Sturmian bounds for He₂H₈¹¹⁺ as a piece of the honeycomb lattice

Nuclei 1–10, of charges 2, 2, 1, 1, 1, 1, 1, 1, 1, 1, are fixed in the xy plane at (0,0), (0,4), (2,0), (2,4), (3,1), (3,3), (5,1), (5,3), (6,2) and (8,2), with x in units of 0.25 and y in units of 0.25√3. An electron in ℝ³, at distances r₁, …, r₁₀ from them, has H = −½Δ − 2/r₁ − 2/r₂ − 1/r₃ − … − 1/r₁₀ in atomic units. We enclose its ground energy E.

Bounds are rounded outwards (lower ones down, upper ones up), and the ratios Mv/v up for E's lower bound and down for its upper one. Gaps and percentages of −E come from the printed bounds.

The point group C₂v makes the sites within {1,2}, {3,4}, {5,6} and {7,8} equivalent. The table gives the distances Rᵢⱼ, the potential of the other charges Zⱼ, and ⟨H⟩ (rounded up) in each nucleus's own 1s orbital. Distances, overlaps and matrices are shown rounded, but used unrounded.
site | to 1,2 | to 3,4 | to 5,6 | to 7,8 | to 9 | to 10 | Σ Zⱼ/Rᵢⱼ | 1s energy
1 | 1.73 | 0.5, 1.80 | 0.866, 1.5 | 1.32, 1.80 | 1.73 | 2.18 | 7.88 | −9.20
3 | 0.5, 1.80 | 1.73 | 0.5, 1.32 | 0.866, 1.5 | 1.32 | 1.73 | 11.6 | −7.88
5 | 0.866, 1.5 | 0.5, 1.32 | 0.866 | 0.5, 1 | 0.866 | 1.32 | 12.5 | −8.54
7 | 1.32, 1.80 | 0.866, 1.5 | 0.5, 1 | 0.866 | 0.5 | 0.866 | 11.8 | −8.21
9 | 1.73 (×2) | 1.32 (×2) | 0.866 (×2) | 0.5 (×2) | – | 0.5 | 12.1 | −8.11
10 | 2.18 (×2) | 1.73 (×2) | 1.32 (×2) | 0.866 (×2) | 0.5 | – | 8.81 | −7.02
Site 1 gives E ≤ −9.20, and merging all 12 units of charge gives E ≥ −72.

In the inner product of −½Δ + k²/2, k/rᵢ = Σₙ Pᵢₙ/n, where Pᵢₙ projects on the n² Sturmians of shell n about site i (hydrogen orbitals, all with exponent k). So H ≥ −k²/2 exactly when K = Σ ZᵢPᵢₙ/n is at most k (Birman–Schwinger). Past shell N, replacing 1/n by 1/(N+1) raises K and gives a lower bound on E, while replacing it by 0 gives an upper bound. As Σₙ Pᵢₙ = 1, either leaves a finite matrix.

For N = 1, K ≤ 6 + ½Σ ZᵢPᵢ₁, and that sum's nonzero eigenvalues are those of Mᵢⱼ = S(Rᵢⱼ)Zⱼ, with the overlap S(R) = (1+kR)e^(−kR). For a positive v, the top one lies between the least and greatest (Mv)ᵢ/vᵢ (Collatz–Wielandt). At k = 7.1, S(0.5) = 0.131, S(0.866) = 0.015, S(1) = 0.0067, S(1.32) = 0.00087 and the rest are under 0.0005. Here are M, with its columns summed over equivalent sites, and a v:
M | 1,2 | 3,4 | 5,6 | 7,8 | 9 | 10 | v | Mv/v
1 | 2.000 | 0.131 | 0.016 | 0.001 | <0.001 | <0.001 | 1 | 2.148
3 | 0.261 | 1.000 | 0.132 | 0.016 | 0.001 | <0.001 | 1 | 1.410
5 | 0.031 | 0.132 | 1.015 | 0.137 | 0.015 | 0.001 | 1 | 1.332
7 | 0.002 | 0.016 | 0.137 | 1.015 | 0.131 | 0.015 | 1 | 1.316
9 | <0.001 | 0.002 | 0.031 | 0.261 | 1 | 0.131 | 1 | 1.425
10 | <0.001 | <0.001 | 0.002 | 0.031 | 0.131 | 1 | 1 | 1.164
So K ≤ 6 + 2.148/2 ≤ 7.1, and E ≥ −25.205.
For the upper bound, K ≥ Σ ZᵢPᵢ₁. At k = 3.1, S(0.5) = 0.541, S(0.866) = 0.251, S(1) = 0.185, S(1.32) = 0.084, S(1.5) = 0.054, S(1.73) = 0.030, S(1.80) = 0.025 and S(2.18) = 0.0090. Here are M, with its columns summed over equivalent sites, and a v:
M | 1,2 | 3,4 | 5,6 | 7,8 | 9 | 10 | v | Mv/v
1 | 2.059 | 0.566 | 0.305 | 0.109 | 0.030 | 0.009 | 5 | 3.135
3 | 1.132 | 1.030 | 0.626 | 0.305 | 0.084 | 0.030 | 5 | 3.319
5 | 0.611 | 0.626 | 1.251 | 0.726 | 0.251 | 0.084 | 6 | 3.138
7 | 0.218 | 0.305 | 0.726 | 1.251 | 0.541 | 0.251 | 5 | 3.338
9 | 0.119 | 0.169 | 0.503 | 1.082 | 1 | 0.541 | 5 | 3.298
10 | 0.036 | 0.059 | 0.169 | 0.503 | 0.541 | 1 | 3 | 3.237
So K reaches 3.135 ≥ 3.1, and E ≤ −4.805.

More shells, with k tuned, give these bounds in interval arithmetic. Only functions invariant under C₂v are needed, as the ground state is positive.
N | functions | tail 12/(N+1) | lower | upper | gap/(−E) | time
1 | 6 | 6 | −24.7 | −4.9 | 165% | 20 ms
2 | 22 | 4 | −15.2 | −7.5 | 64% | 30 ms
3 | 54 | 3 | −12.8 | −9.6 | 27% | 30 ms
4 | 106 | 12/5 | −12.2 | −11.0 | 10% | 40 ms
6 | 292 | 12/7 | −12.03 | −11.88 | 1.3% | 80 ms
8 | 620 | 4/3 | −12.003 | −11.960 | 0.36% | 0.3 s
12 | 1862 | 12/13 | −11.9941 | −11.9842 | 0.083% | 3.1 s
From N = 8 to 12 the gap falls like N^−3.6. The upper bound passes site 1's −9.20 by N = 3. An uncertified Ritz calculation in 484 Gaussians gives −11.9904.

A cut only misprices the weight beyond it. Here, uncertified, are the N = 12 trial state's weights ⟨Pᵢₙ⟩ in percent, the Gaussians' ⟨1/rᵢ⟩ = −∂E/∂Zᵢ, and the same derivative of the N = 2 lower bound.
site | n=1 | 2 | 3 | 4 | 5 | 6 | n>6 | ⟨1/rᵢ⟩ | at N=2
1 | 4.1 | 10.4 | 20.6 | 27.6 | 22.6 | 9.4 | 5.3 | 0.886 | 2.97
3 | 9.5 | 20.8 | 27.3 | 24.1 | 12.2 | 3.3 | 2.8 | 1.14 | 2.18
5 | 26.7 | 35.6 | 25.2 | 8.9 | 2.1 | 0.7 | 0.8 | 1.65 | 1.85
7 | 20.2 | 36.5 | 27.0 | 10.2 | 3.5 | 1.3 | 1.3 | 1.52 | 1.70
9 | 18.9 | 33.5 | 28.3 | 12.7 | 3.7 | 1.4 | 1.5 | 1.46 | 1.67
10 | 2.7 | 13.0 | 28.1 | 29.6 | 16.7 | 5.5 | 4.4 | 0.911 | 1.62
So ⟨−½Δ⟩ ≈ −11.99 + 4×0.886 + 2×1.14 + 2×1.65 + 2×1.52 + 1.46 + 0.911 ≈ 2.5. Cutting only some sites from 8 shells to 2 drops the lower bound from −12.01 to −13.23 for {1,2} (10% of −E), −12.32 for {3,4} (2.6%), −12.23 for {10} (1.8%), −12.15 for {7,8} (1.2%), −12.10 for {5,6} (0.75%) and −12.08 for {9} (0.58%).

Taking one nucleus away, with the others fixed, releases its repulsion less the rise in E:
removed | N | new E | repulsion lost | net energy released
1 | 8 | [−10.481, −10.450] | [15.7551, 15.7552] | [14.211, 14.252]
3 | 8 | [−11.014, −10.974] | [11.5973, 11.5974] | [10.577, 10.628]
5 | 8 | [−10.582, −10.533] | [12.4639, 12.4640] | [11.002, 11.062]
7 | 8 | [−10.699, −10.650] | [11.7520, 11.7521] | [10.407, 10.467]
9 | 10 | [−10.741, −10.718] | [12.1306, 12.1307] | [10.854, 10.888]
10 | 10 | [−11.149, −11.130] | [8.8112, 8.8113] | [7.947, 7.977]
Losing nucleus 1 provably releases most among these.